Lowest level of a polyomino of 16 squares with attractive walls

· · · A · · ·
B C D E F G H
· I J K L · ·
M N O P · · ·

In the union of these 16 unit squares, a particle has the energy ∫|∇ψ|² + ∮αψ², so that ∂ψ/∂n + αψ = 0 on the boundary. Here α = −0.5 on every wall. Bound the lowest eigenvalue λ, in the continuum. Also bound s = ∫ψ² over the walls with α = −0.5, for the normalized ground state.

Bounds are rounded outwards (lower ones down, upper ones up). Gaps and the bounds on s come from the printed numbers.

A constant ψ gives λ ≤ (−0.5×24)/16 = −3/4. Along a straight run of squares, the energy per unit probability is at least the lowest level of an interval with the same length and end coefficients.

direction | runs | length | α at the ends | level ≥
along x | A | 1 | −0.5, −0.5 | −1.0892
along x | BCDEFGH | 7 | −0.5, −0.5 | −0.2766
along x | IJKL, MNOP | 4 | −0.5, −0.5 | −0.3599
along y | AEKP | 4 | −0.5, −0.5 | −0.3599
along y | B, G, H, M | 1 | −0.5, −0.5 | −1.0892
along y | CIN, DJO | 3 | −0.5, −0.5 | −0.4358
along y | FL | 2 | −0.5, −0.5 | −0.5956

No square's two runs are cheaper than A's, so slicing gives λ ≥ −1.4491.

From above, try a piecewise bilinear ψ with these corner values:

 ·  ·  ·  3  3  ·  ·  ·
 1  1  1  1  2  6 11 20
 1  1  0  1  2  4 12 20
 1  1  0  1  2  3  ·  ·
 1  1  1  1  1  ·  ·  ·

Summed over A to P, ∫|∇ψ|² = (16 + 0 + 4 + 4 + 6 + 64 + 264 + 436 + 6 + 6 + 6 + 16 + 0 + 4 + 4 + 4)/6 = 140 and ∫ψ² = (190 + 36 + 22 + 22 + 84 + 472 + 2580 + 9148 + 12 + 12 + 84 + 280 + 36 + 22 + 22 + 58)/36 = 1090/3. The integral of ψ² is 1122 where α = −0.5. So λ ≤ −1263/1090 ≤ −1.158.

Hersch's method gives each shared edge its own number p, and adds p∫ψ² over that edge to the energy on one side and −p∫ψ² on the other, which changes nothing in total. Each square then separates into intervals with these Robin coefficients at their ends (α at walls), and λ is at least the lowest square's level. The table gives each interval's two coefficients and its ground state, with rounded constants and coordinates measured within the square, and adds up the exact levels, each rounded down.

square | x ends: ground state | y ends: ground state | level ≥
A | (−0.5, −0.5): cosh(1.04x − 0.52) | (0.61, −0.5): sinh(0.434y + 0.89) | −1.0892 − 0.1882 = −1.2774
B | (−0.5, 0.61): sinh(0.434(1−x) + 0.89) | (−0.5, −0.5): cosh(1.04y − 0.52) | −0.1882 − 1.0892 = −1.2774
C | (−0.61, −0.22): cosh(0.970(1−x) − 0.23) | (0.37, −0.5): cosh(0.574y + 0.77) | −0.9412 − 0.3290 = −1.2702
D | (0.22, −0.83): cosh(0.990x + 0.23) | (0.43, −0.5): cosh(0.540y + 1.1) | −0.9800 − 0.2917 = −1.2717
E | (0.83, −0.86): cosh(0.867x + 1.9) | (0.34, −0.61): cosh(0.723y + 0.51) | −0.7510 − 0.5229 = −1.2739
F | (0.86, −1.03): cosh(1.06x + 1.1) | (0.66, −0.5): sinh(0.402y + 0.71) | −1.1148 − 0.1615 = −1.2763
G | (1.03, −0.61): sinh(0.428x + 0.44) | (−0.5, −0.5): cosh(1.04y − 0.52) | −0.1830 − 1.0892 = −1.2722
H | (0.61, −0.5): sinh(0.434x + 0.89) | (−0.5, −0.5): cosh(1.04y − 0.52) | −0.1882 − 1.0892 = −1.2774
I | (−0.5, −0.15): cosh(0.851(1−x) − 0.18) | (−0.14, −0.37): cosh(0.740y − 0.19) | −0.7250 − 0.5482 = −1.2732
J | (0.15, −0.7): cosh(0.891x + 0.17) | (0.03, −0.43): cosh(0.689y + 0.044) | −0.7933 − 0.4743 = −1.2676
K | (0.7, −1.06): cosh(1.11x + 0.74) | (0.47, −0.34): sinh(0.169y + 0.38) | −1.2398 − 0.0286 = −1.2684
L | (1.06, −0.5): sin(0.159x + 0.15) | (−0.5, −0.66): cosh(1.14y − 0.47) | 0.0252 − 1.2909 = −1.2657
M | (−0.5, 0.61): sinh(0.434(1−x) + 0.89) | (−0.5, −0.5): cosh(1.04y − 0.52) | −0.1882 − 1.0892 = −1.2774
N | (−0.61, −0.04): cosh(0.888(1−x) − 0.045) | (−0.5, 0.14): cosh(0.698(1−y) + 0.20) | −0.7880 − 0.4866 = −1.2746
O | (0.04, −0.56): cosh(0.807x + 0.050) | (−0.5, −0.03): cosh(0.788(1−y) − 0.038) | −0.6506 − 0.6204 = −1.2710
P | (0.56, −0.5): sinh(0.464x + 1.2) | (−0.5, −0.47): cosh(1.03(1−y) − 0.49) | −0.2158 − 1.0541 = −1.2699

Hence λ ≥ −1.2774, set by A, B, H and M. Subdividing tightens this. Each row below uses the optimal p on its grid for the lower bound, and Rayleigh–Ritz with piecewise biquadratic functions for the upper one. Graded parts grow as 1:3:5:… from both ends.

parts per side | numbers p | functions | lower | upper | gap/(−upper) | time
1 | 20 | 89 | −1.2760 | −1.2679 | 0.64% | 10 ms
2 equal | 104 | 305 | −1.2725 | −1.2690 | 0.28% | 20 ms
4 graded | 464 | 1121 | −1.27055 | −1.26961 | 0.074% | 50 ms
8 graded | 1952 | 4289 | −1.26996 | −1.26970 | 0.020% | 0.2 s
16 graded | 8000 | 16769 | −1.269789 | −1.269724 | 0.0051% | 0.9 s

If α = −0.5 is changed to β, the old ground state shows that the new level is at most −1.269724 + (β + 0.5)s.

β | lower | upper | hence
−0.75 | −2.2309 | −2.2307 | s ≤ 3.85
−0.55 | −1.4486 | −1.4484 | s ≤ 3.58
−0.45 | −1.0982 | −1.0980 | s ≥ 3.43
−0.25 | −0.49583 | −0.49576 | s ≥ 3.09

The best biquadratic trial state has s = 3.50, with 32.8% along the right of H, 32.5% along the top of FGH, 30.7% along the bottom of GH, 0.9% along the right of L and 3.1% along the other twelve.